Ising model on the cation lattice of the Th₃P₄ structure type, with J₁, J₂, J₃ and J₅

The infinite cation lattice of the Th₃P₄ structure type has sites (1,0,−2), (−2,1,0), (2,3,0), (0,−2,1), (3,0,2), (0,2,3), repeated with periods (4,4,4), (4,−4,4) and (−4,4,4), with metric R² = x² + y² + z². Each site has a spin σ = ±1, and H = Σ J σᵢσⱼ, counting each pair once, with couplings labelled by symmetry class.

class | R² | example | pairs per site
1 | 14 | (−2,1,0) to (0,−2,1) | 4
2 | 20 | (−2,1,0) to (2,3,0) | 2
3 | 30 | (−2,1,0) to (3,0,2) | 4
5 | 48 | (1,0,−2) to (−3,4,2) | 4

Bound the ground-state energy per site, E₀, for (J₁, J₂, J₃, J₅) = (4, −2, 1, 1), (4, 2, 1, 4), (−3, −1, 1, −1) and (20, 19, 9, 13).

With spatial averages C = ⟨σᵢσⱼ⟩, the energy per site is E = 4J₁C₁ + 2J₂C₂ + 4J₃C₃ + 4J₅C₅. An inequality that holds in every state of a small cluster can be averaged over all the cluster's symmetry images. That makes it a linear constraint on these moments in any configuration, periodic or not. Below, a, b, c, … are the values on a cluster's sites, in order, and brackets give the classes of their pairs. Each step adds a constraint that the last optimum violates, and minimizes E again. The steps were picked from a wider search, with the final certificate known.

For (4, −2, 1, 1), E = 16C₁ − 4C₂ + 4C₃ + 4C₅. Term by term, E ≥ −28 at the moments (C₁, C₂, C₃, C₅) = (−1, 1, −1, −1).
On the equilateral triangle a (1,0,−2), b (−2,1,0), c (0,−2,1) [all pairs in class 1], ⟨(a+b+c)²⟩ = 3 + 6C₁ ≥ 1, as the sum is odd, so L₁ = 1 + 3C₁ ≥ 0. It was −2 at the last optimum; now linear programming gives E ≥ −52/3 at (−1/3, 1, −1, −1).
On the triangle a (−2,1,0), b (2,3,0), c (−2,−1,4) [ab, ac in class 2; bc in 5], (b+c−a)² ≥ 1 gives L₂ = 1 − 2C₂ + C₅ ≥ 0. It was −2; now E ≥ −40/3 at (−1/3, 0, −1, −1).
On (−2,1,0), (3,0,2), (2,5,4) [ab, bc in 3; ac in 5], (a+b+c)² ≥ 1 gives L₃ = 1 + 2C₃ + C₅ ≥ 0. It was −2; now E ≥ −28/3 at (−1/3, 1, −1, 1).
On (−2,1,0), (0,−2,1), (3,0,2) [ab, bc in 1; ac in 3], (a+b+c)² ≥ 1 gives L₄ = 1 + 2C₁ + C₃ ≥ 0. It was −2/3, but (−1/3, 1/3, −1/3, −1/3) still reaches −28/3.
On a (4,2,−3), b (1,0,−2), c (2,3,0), d (0,−2,1), e (3,0,2) [ab, ac, bc, bd, ce, de in 1; be in 2; ae, cd in 3; ad in 5], ⟨(a+b+c+d+e)²⟩ = 5 + 12C₁ + 2C₂ + 4C₃ + 2C₅ ≥ 1, so L₅ = 2 + 6C₁ + C₂ + 2C₃ + C₅ ≥ 0. It was −2/3; now E ≥ −76/9 at (−1/3, 5/9, −1/3, 1/9).
The certificate is E + 76/9 = (16/9)L₁ + (8/3)L₂ + (4/3)L₄ + (4/3)L₅, in which no term is negative. From above, a search of periodic cells suggests σ = +1 only where z ≡ 0, 2 mod 6 (18-site cell). Per cell 48 of 72, 8 of 36, 48 of 72 and 32 of 72 pairs are antiparallel, which matches the optimum, so E₀ = −76/9.
Relative to the ordering energy (a uniformly random configuration’s energy minus this one’s), 76/9, the gap went 232%, 105%, 58%, 11%, 11%, 0, and dropping one constraint reopens it to 42% (L₁), 58% (L₂), 11% (L₄) or 11% (L₅). For general couplings the multipliers are (12J₁ − 4J₂ − 24J₃ − 16J₅)/9 on L₁, (4J₅ − 2J₂)/3 on L₂, (12J₃ − 4J₂ − 16J₅)/3 on L₄ and (2J₂ + 8J₅)/3 on L₅. Varying J₃ alone, the proof holds for 2/3 ≤ J₃ ≤ 5/3.

For (4, 2, 1, 4), E = 16C₁ + 4C₂ + 4C₃ + 16C₅. With L₁ to L₅, E ≥ −64/3 at (−1/3, −1, 1, −1).
On (1,0,−2), (−2,1,0), (−3,4,2) [ab, bc in 1; ac in 5], (a+b+c)² ≥ 1 gives L₆ = 1 + 2C₁ + C₅ ≥ 0. It was −2/3; now E ≥ −20 at (0, −1, 0, −1).
On the sites of L₂, (a+b+c)² ≥ 1 gives L₇ = 1 + 2C₂ + C₅ ≥ 0. It was −2; now E ≥ −16 at (0, 0, 0, −1).
The certificate is E + 16 = 2L₃ + 8L₆ + 2L₇ + 4(1 + C₅). Take σ = −1 only where x ≡ 0, 1, 6, 7 mod 8 (12-site cell). Per cell 24 of 48, 12 of 24, 24 of 48 and 48 of 48 pairs are antiparallel, which matches the optimum, so E₀ = −16.
Relative to the ordering energy, 16, the gap went 33%, 25%, 0, and dropping one constraint reopens it to 13% (L₃), 21% (L₆) or 25% (L₇). The simpler choice of σ = −1 only where z ≡ 0, 3 mod 4 (6-site cell) has moments (−1/3, 1/3, −1/3, 1), so the certificate's nonzero terms are L₃ = 4/3, L₆ = 4/3, L₇ = 8/3 and 1 + C₅ = 2, and it lies 2·(4/3) + 8·(4/3) + 2·(8/3) + 4·2 = 80/3 above the lower bound.

For (−3, −1, 1, −1), E = −12C₁ − 2C₂ + 4C₃ − 4C₅. With L₁ to L₇, E ≥ −22 at (1, 1, −1, 1).
On (−2,1,0), (2,3,0), (3,0,2) [bc in 1; ab in 2; ac in 3], (a−b+c)² ≥ 1 gives L₈ = 1 − C₁ − C₂ + C₃ ≥ 0. It was −2; now E ≥ −18 at (1, −1, −1, 1).
On (1,0,−2), (−2,1,0), (2,3,0) [ab, ac in 1; bc in 2], (b+c−a)² ≥ 1 gives L₉ = 1 − 2C₁ + C₂ ≥ 0. It was −2; now E ≥ −14 at (1, 1, 1, 1).
The certificate is E + 14 = 4L₈ + 2L₉ + 4(1 − C₁) + 4(1 − C₅). Take σ = +1 everywhere. Per cell 0 of 24, 0 of 12, 0 of 24 and 0 of 24 pairs are antiparallel, which matches the optimum, so E₀ = −14.
Relative to the ordering energy, 14, the gap went 57%, 29%, 0, and dropping one constraint reopens it to 57% (L₈) or 29% (L₉). As C₃ = 1 + L₈ + L₉ − 3(1 − C₁), and C₃ ≤ 1 always, any configuration within ε of E₀ has 1 − (3/4)ε ≤ C₃ ≤ 1.

For (20, 19, 9, 13), E = 80C₁ + 38C₂ + 36C₃ + 52C₅. With L₁ to L₉, E ≥ −414/7 at (−1/7, −1/7, −1/7, −5/7).
On a (2,5,−4), b (4,2,−3), c (1,0,−2), d (−1,4,−2), e (4,6,−1), f (−2,1,0), g (6,1,0), k (2,3,0), l (0,6,1), m (3,0,2), o (5,4,2), p (0,2,3), r (2,5,4), add these lines, whose means follow the arrows:
  ab + ad + bg + bk + ck + df + dk + ek + fp + go + kl + km + ko + kp + or + pr → 16C₁
  2(ak + fk + gk + kr) → 8C₂
  ac + al + cg + eg + er + fl + fm + mr → 8C₃
  2(af + ag + fr + gr) + bl + co + dm + ep → 12C₅
Over 2¹³ states the least sum is −12, so L₁₀ = 3 + 4C₁ + 2C₂ + 2C₃ + 3C₅ ≥ 0. It was −2/7; now E ≥ −274/5 at (−1/5, −1/5, 0, −3/5).
On a (2,−3,−4), b (−2,−1,−4), c (6,−1,−4), d (4,2,−3), e (−1,−4,−2), f (1,0,−2), g (4,−2,−1), k (2,−5,0), l (−2,1,0), m (6,1,0), o (2,3,0), p (0,−2,1), r (5,−4,2), s (3,0,2), t (0,2,3), u (2,−3,4), v (−2,−1,4), w (6,−1,4), add:
  5(fg + fp + gs + ps) + 3(do + ek + fo + gk + kp + kr + os + ot) + 2(ae + af + bf + cg + df + dm + ep + gm + gr + lp + lt + pv + ru + st + su + sw) + ag + be + cd + fl + ms + pu + rw + tv → 84C₁
  4(fs + gp) + 2(ab + ac + ak + bl + cm + dg + ef + ku + lo + lv + mo + mw + pt + rs + uv + uw) → 40C₂
  4(fk + go + ks + op) + 2(ad + ds + eg + el + ft + mr + pr + tu) + ap + bp + cf + fm + gu + gw + ls + sv → 40C₃
  4(dp + es + fr + gt) + 3(al + am + lu + mu) + 2(bk + bo + ck + co + kv + kw + ov + ow) → 44C₅
Over 2¹⁸ states the least sum is −48, so L₁₁ = 12 + 21C₁ + 10C₂ + 10C₃ + 11C₅ ≥ 0. It was −4/5; now E ≥ −482/9 at (−1/9, −1/9, 0, −7/9).
The certificate is E + 482/9 = (29/9)L₆ + L₇ + (92/9)L₁₀ + (14/9)L₁₁. Take σ = −1 only at (1,0,−10), (−5,0,−6), (0,2,−5), (−6,5,−4), (2,5,−4), (−4,2,−3), (1,0,−2), (6,1,0), (−14,3,0), (−6,3,0), (2,3,0), (0,−2,1), (−5,0,2), (3,0,2), (0,2,3), (1,0,6), (7,4,6), (6,1,8), (2,3,8), (0,−2,9), (0,2,11), (1,0,14), (0,−2,17), (0,2,19), with periods (0,8,0), (8,0,−8), (12,4,20) (48-site cell). Per cell 108 of 192, 52 of 96, 96 of 192 and 168 of 192 pairs are antiparallel, and the moments are (−1/8, −1/12, 0, −3/4), so −482/9 ≤ E₀ ≤ −313/6. The gap, 1/12 + (92/9)·(1/12) + (14/9)·(7/24) = 25/18, comes from L₇ = 1/12, L₁₀ = 1/12 and L₁₁ = 7/24. The search did not close it.
Relative to the ordering energy, 313/6, the gap went 13%, 5.0%, 2.7%, and dropping one constraint widens it to 5.8% (L₆), 6.1% (L₇), 4.7% (L₁₀) or 5.0% (L₁₁). The simpler choice of σ = −1 only where x ≡ 0, 1, 6, 7 mod 8 (12-site cell) has moments (0, 0, 0, −1), so the certificate's nonzero term is L₁₁ = 1, and it lies (14/9)·1 = 14/9 above the lower bound.

The searches whose results were kept took 3 s.